Weighted clusters for a compass–Γ-type model on the doubled tungsten carbide net, K = (−1, −1), Γ = −0.3

Spins 1/2 with Pauli matrices σ = (X, Y, Z) sit on the infinite doubled tungsten carbide net (two copies, or layers, joined site by site). Its 3D cell has four sites (A1 to A4), and A4(−1,0,0) is A4 shifted by (−1,0,0) cells. Each cell's 14 bonds form two symmetry classes:
class 1, K₁ = −1: x-bonds A1–A4, A1–A4(−1,0,0), A1–A4(0,1,0), A1–A4(0,0,1), A1–A4(−1,0,1), A1–A4(0,1,1), A2–A3, A2–A3(−1,0,0), A2–A3(0,1,0), A2–A3(0,0,1), A2–A3(−1,0,1), A2–A3(0,1,1) (in a layer, making separate nets)
class 2, K₂ = −1: y-bond A1–A2; z-bond A3–A4 (rungs, making dimers)
H = Σ K σᵞᵢσᵞⱼ + Γ Σ (σᵅᵢσᵝⱼ + σᵝᵢσᵅⱼ) counts each bond once, with Γ = −0.3. Here γ is the bond's own axis, and α and β are the other two. Bound the ground-state energy per site, e.

Bounds are rounded outwards (lower ones down, upper ones up). Unless stated otherwise, gaps and percentages come from the printed numbers.

Let k₁, k₂ be the means of ⟨σᵞσᵞ⟩ over each class and g₁, g₂ those of ⟨σᵅσᵝ + σᵝσᵅ⟩ over each class. Then e = −3k₁ − 0.5 k₂ − 0.9 g₁ − 0.15 g₂. A symmetry that permutes the bonds' axes permutes X, Y and Z with them, by a rotation that includes time reversal if the permutation is odd. One bond is diagonal in Bell states, with levels 1, 1, −0.4, −1.6. Term by term, e ≥ −(7/2) × 1.6 = −5.6000.

Any state bounds e from above. These repeat a unit along the given cell vectors, perhaps with commuting or disjoint gates on top, so that interval arithmetic can evaluate them on the infinite lattice.
optimized unit | repeated by | e ≤
four unentangled spins | (1,0,0) (0,1,0) (0,0,1) | −3.0106
four spins with 14 commuting gates exp(−iθSᶻSᶻ), one a bond, in local axes | (1,0,0) (0,1,0) (0,0,1) | −3.0869
one 16-site cluster | (2,2,0) (1,0,1) (0,1,1) | −3.0587
one 16-site cluster joined by four 4-site gates | (1,0,1) (1,0,−1) (0,2,0) | −3.0773

For Anderson's cluster bound, spread one cell's total couplings, −12 for k₁, −2 for k₂, −3.6 for g₁ and −0.6 for g₂, over the matching terms in a cluster, to make an operator W. Averaged over its symmetry copies, ⟨W⟩ = 4e in the ground state, so e ≥ λ/4 for its lowest eigenvalue λ. The weights can be tuned, and other terms added with weights that cancel over equivalent places, since neither changes that average. These are five of 30 clusters tried with tuned weights, each the best trade-off of bound and simplicity in its size range, except IV, picked as a weaker contrast:
I, a class-1 square with one of its 19 neighbours: A1, A4, A1(1,0,0), A4(0,0,1), A3
II, a class-2 bond with five of its twelve neighbours: A1, A2, A3, A4, A3(0,0,1), A3(−1,0,1), A3(0,1,1)
III, a class-2 bond with six of its twelve neighbours: A1, A2, A3, A4, A3(0,0,1), A4(0,0,1), A3(−1,0,0), A3(0,1,0)
IV, a class-1 square with three of its 19 neighbours and one further site: A1, A4, A1(1,0,0), A4(0,0,1), A1(0,−1,0), A2(0,−1,0), A2, A2(1,0,0)
V, a class-2 bond with eight of its twelve neighbours and one further site: A1, A2, A3, A4, A3(0,0,1), A4(0,0,1), A3(−1,0,0), A3(0,1,0), A4(−1,0,0), A4(0,1,0), A1(0,0,−1)

The table has certified lower bounds on e, with the number of free weights in brackets. The gap is from a row's best bound to the best trial state's energy, relative to that energy's magnitude, 3.0869.
cluster | sites | bonds by class | equal weights | tuned weights | added pair terms | added four-site terms | gap | seconds
I | 5 | 4+1 | −3.6234 | −3.5748 (2) | −3.5407 (25) | −3.5407 (43) | 15% | 0.3
II | 7 | 5+2 | −3.5626 | −3.2516 (8) | −3.2218 (97) | not run | 4.4% | 4
III | 8 | 6+3 | −3.3946 | −3.2480 (12) | −3.2156 (147) | not run | 4.2% | 16
IV | 8 | 6+3 | −3.4155 | none free | −3.2883 (18) | −3.2805 (126) | 6.3% | 4
V | 11 | 11+5 | −3.2264 | −3.1905 (20) | not run | not run | 3.4% | 13
On V, tuned weights close 26% of the gap from −3.2264. The 7 sites of II beat the 8 of IV by 0.0587.

Number the sites of III from 1 to 8. Each row's terms share its weight evenly.
for | terms | equal weight | mean in a ground state of that W | tuned weight
k₁ | 1–4 | −2 | 0.818 | −0.6
k₁ | 1–6 | −2 | 0.818 | −0.65
k₁ | 2–3 | −2 | 0.896 | −4.36
k₁ | 2–5 | −2 | 0.896 | −4.44
k₁ | 2–7, 2–8 | −4 | 0.934 | −1.95
k₂ | 1–2 | −2/3 | 0.090 | −1.16
k₂ | 3–4 | −2/3 | 0.262 | −0.41
k₂ | 5–6 | −2/3 | 0.262 | −0.43
g₁ | 1–4 | −0.6 | 1.046 | 0.03
g₁ | 1–6 | −0.6 | 1.046 | 0.03
g₁ | 2–3 | −0.6 | 0.394 | −0.74
g₁ | 2–5 | −0.6 | 0.394 | −0.72
g₁ | 2–7, 2–8 | −1.2 | 0.393 | −2.2
g₂ | 1–2 | −0.2 | 0.276 | −0.35
g₂ | 3–4 | −0.2 | 0.800 | −0.12
g₂ | 5–6 | −0.2 | 0.800 | −0.13
Equal weights let g₁ be 0.393 on 2–7 but 1.046 on the equivalent 1–6. Tuning gives these two terms the weights −1.1 and 0.030, and both means become 0.423 in a mixture of the tuned W's lowest states. With these rounded weights, interval Cholesky factorization proves W ≥ −12.9947, so e ≥ −3.2487. The table's −3.2480 comes from a separate certificate, with the weights tuned to seven decimals.

That optimum still tells apart operators that the lattice makes equivalent. Added terms equalize the sets (a) and (b) in turn, each the best of up to four tried, using 13 of the 135 further free weights.
set | added terms | mean just before its turn | weight
(a) | X₁Y₃ | 0.056 | −0.2
(a) | Z₁X₃ | 0.281 | 0.07
(a) | X₁Y₅ | 0.056 | −0.16
(a) | Z₁X₅ | 0.281 | 0.2
(a) | X₁Y₇, X₁Y₈ | 0.041 | 0
(a) | Z₁X₇, Z₁X₈ | 0.280 | 0.23
(a) | X₂Y₄ | 0.233 | 0.03
(a) | Z₂X₄ | 0.057 | −0.16
(a) | X₂Y₆ | 0.233 | 0.07
(a) | Z₂X₆ | 0.057 | −0.08
(b) | Y₁Z₃ | 0.076 | 0.01
(b) | Y₁Z₅ | 0.077 | 0.03
(b) | Y₁Z₇, Y₁Z₈ | 0.107 | 0.2
(b) | Y₂Z₄ | 0.049 | −0.11
(b) | Y₂Z₆ | 0.049 | −0.13
The 16 earlier weights are now −0.01, −0.02, −4.74, −4.81, −2.42, −1.23, −0.39, −0.38, 0.01, 0.01, −0.71, −0.71, −2.2, −0.5, −0.03, −0.07. With this rounding, W ≥ −12.8785, so e ≥ −3.2197, a gain of 0.029. With unrounded weights, the two steps bring 94% and 6% of the gain. The table's −3.2156 comes from a separate certificate, with all 147 free weights tuned to seven decimals.

The best lower bound is the table's entry for V with tuned weights, whose certificate isn't printed. So −3.1905 ≤ e ≤ −3.0869, which is 0.0763 to 0.1799 below the unentangled state's −3.0106.
uncertified mean | optimum of cluster V | best trial state | difference × coefficient in e
k₁ | 0.9291 | 0.9690 | −0.1197
k₂ | 0.1016 | 0.0860 | 0.0078
g₁ | 0.3488 | 0.1229 | 0.2033
g₂ | 0.2570 | 0.1744 | 0.0124
The last column adds up to 0.1038, which differs from cluster V's gap of 0.1036 owing to rounding.

Retuning cluster III, without added terms, at other values of Γ gives these bounds, beside its uncertified means:
Γ | e ≥ | k₁ | k₂ | g₁ | g₂
−0.9 | −4.6284 | 0.63 | 0.19 | 0.82 | 0.94
−0.7 | −4.0778 | 0.73 | 0.21 | 0.73 | 0.75
−0.5 | −3.6091 | 0.82 | 0.18 | 0.61 | 0.56
−0.1 | −3.0474 | 0.98 | 0.09 | 0.16 | 0.11
0.1 | −3.0470 | 0.98 | 0.09 | −0.15 | −0.10
0.5 | −3.5755 | 0.83 | 0.19 | −0.60 | −0.34
Used as a trial state at another Γ, the original ground state has energy e + (3g₁ + 0.5 g₂)(Γ + 0.3), which can't be below that row's bound. Since e ≤ −3.0869, Γ = −0.1 gives 3g₁ + 0.5 g₂ ≥ (−3.0474 + 3.0869)/0.2 ≥ 0.197 and Γ = −0.7 gives 3g₁ + 0.5 g₂ ≤ (−4.0778 + 3.0869)/(−0.4) ≤ 2.478.